The best order of 7 unequal line charges in a linear harmonic trap

7 classical particles move on the x axis: 4 of kind A (charge q = 3, trap energy 0.5x²) and 3 of kind B (charge q = 4, trap energy 0.5x²). A pair at distance r adds −qq′ ln r. Find the order in the ground state, and enclose its energy E₀.

Bounds, including the cost of other orders, are rounded outwards (lower ones down, upper ones up), and the closest rival's energy down and its slack up. Percentages come from the printed bounds.

Clusters first. Write each trap energy as kx²/2. The k total 7, so Lagrange's identity bounds the trap energy below by Σ_pairs kk′r²/14, and each pair can be minimized alone.
pair | number | energy | best r | minimum
AA | 6 | (1/14)r² − 9 ln r | 7.937 | −14.1441
AB | 12 | (1/14)r² − 12 ln r | 9.165 | −20.5849
BB | 3 | (1/14)r² − 16 ln r | 10.583 | −29.7480
So E₀ ≥ −421.13. The sum of a triple's three such pair energies has the minimum (certified as below) AAA −39.313 (×4), AAB −52.195 (×18), BAB −67.951 (×12), BBB −83.699 (×1). Each pair lies in 5 triples, and dividing the total by 5 gives E₀ ≥ −399.18. The 35 clusters of 4, divided by 10, give −384.78. The 21 clusters of 5, divided by 10, give −374.05.

In a fixed order each pair energy is convex in x′ − x, so it lies above its tangent at trial positions, a constant force qq′/r. The particles then decouple. With G the net force on one from the others, minimizing kx²/2 − Gx gives E ≥ E_trial − Σ (kx − G)²/(2k) for that whole order. Take BAAAABB at −9.2, −5.3, −2.7, −0.2, 2.3, 5.5, 9.5. For each later particle, a row gives the distance, the pair energy and the force on that particle.
B₁ | 3.9, −16.3317, 3.077 | 6.5, −22.4616, 1.846 | 9, −26.3667, 1.333 | 11.5, −29.3082, 1.043 | 14.7, −43.0056, 1.088 | 18.7, −46.8564, 0.856
A₂ | 2.6, −8.5996, 3.462 | 5.1, −14.6632, 1.765 | 7.6, −18.2533, 1.184 | 10.8, −28.5546, 1.111 | 14.8, −32.3355, 0.811
A₃ | 2.5, −8.2466, 3.6 | 5, −14.4849, 1.8 | 8.2, −25.2496, 1.463 | 12.2, −30.0172, 0.984
A₄ | 2.5, −8.2466, 3.6 | 5.7, −20.8856, 2.105 | 9.7, −27.2655, 1.237
A₅ | 3.2, −13.9578, 3.75 | 7.2, −23.689, 1.667
B₆ | 4, −22.1807, 4
particle | G | kx | slack
B₁ | −9.243 | −9.2 | 0.00092
A₂ | −5.256 | −5.3 | 0.00097
A₃ | −2.539 | −2.7 | 0.013
A₄ | −0.244 | −0.2 | 0.00097
A₅ | 2.21 | 2.3 | 0.0041
B₆ | 5.517 | 5.5 | 0.00014
B₇ | 9.555 | 9.5 | 0.0015
The rows' pair energies sum to −184.3302 − 102.4062 − 77.9983 − 56.3977 − 37.6468 − 22.1807, and the trap adds 122.9250. The minimum for BAAAABB is therefore in [−358.057, −358.034].

trial for BAAAABB | lower | upper | gap/(Σ_pairs qq′)
equal spacing 3.1 from −9.3, matched to the equilibrium | −368 | −354 | 5.7%
equilibrium rounded to 0.1 | −358.057 | −358.034 | 0.0093%
equilibrium rounded to 0.01 | −358.04062 | −358.04014 | 0.00020%
equilibrium rounded to 0.001 | −358.0402585 | −358.0402554 | 1.3×10⁻⁶%
Here Σ_pairs qq′ = 246. Measured from the final upper bound, the cluster bounds leave 26%, 17%, 11% and 6.5%.

The closest rival, BAAABAB, taken at −9.2, −5.3, −2.7, −0.2, 2.6, 5.5, 9.4, has the unbalanced forces −0.089, −0.018, 0.054, −0.217, 0.334, −0.113, −0.052, so it can't go below its energy less its slack, −354.750 − 0.093 = −354.843. Certifying all 19 orders (up to reflection) at their equilibria, in interval arithmetic, took 0.06 s. The table has the lowest 14 and the highest two.
rank | order | spacings | E, at least
1 | BAAAABB | 3.93, 2.62, 2.46, 2.49, 3.22, 4.02 | −358.0402562
2 | BAAABAB | 3.93, 2.61, 2.47, 2.88, 2.83, 3.90 | −354.77
3 | BAABAAB | 3.92, 2.61, 2.77, 2.77, 2.61, 3.92 | −353.76
4 | ABAAABB | 2.99, 3.17, 2.48, 2.49, 3.22, 4.01 | −351.23
5 | ABAABAB | 2.99, 3.17, 2.49, 2.89, 2.83, 3.89 | −347.92
6 | ABBAAAB | 2.95, 3.40, 2.90, 2.47, 2.61, 3.92 | −347.85
7 | AABAABB | 2.87, 2.75, 2.89, 2.50, 3.22, 4.01 | −347.68
8 | AAAABBB | 2.90, 2.55, 2.45, 2.88, 3.46, 3.97 | −347.04
9 | ABABAAB | 2.98, 3.17, 2.79, 2.77, 2.61, 3.92 | −346.88
10 | AAABABB | 2.89, 2.54, 2.74, 2.81, 3.22, 4.00 | −346.36
11 | AABABAB | 2.87, 2.75, 2.90, 2.90, 2.82, 3.89 | −344.34
12 | AABBAAB | 2.86, 2.74, 3.21, 2.77, 2.60, 3.91 | −343.25
13 | AAABBAB | 2.89, 2.54, 2.74, 3.22, 2.82, 3.88 | −342.97
14 | ABAABBA | 2.98, 3.17, 2.49, 2.90, 3.39, 2.95 | −340.98
18 | AAABBBA | 2.89, 2.53, 2.73, 3.24, 3.38, 2.93 | −335.96
19 | AABBBAA | 2.85, 2.73, 3.22, 3.22, 2.73, 2.85 | −332.63
The first equilibrium's energy is at most −358.0402561. So −358.0402562 ≤ E₀ ≤ −358.0402561, and the ground state is BAAAABB. Any inequivalent order costs at least 3.2 more, about 1.3% of Σ_pairs qq′.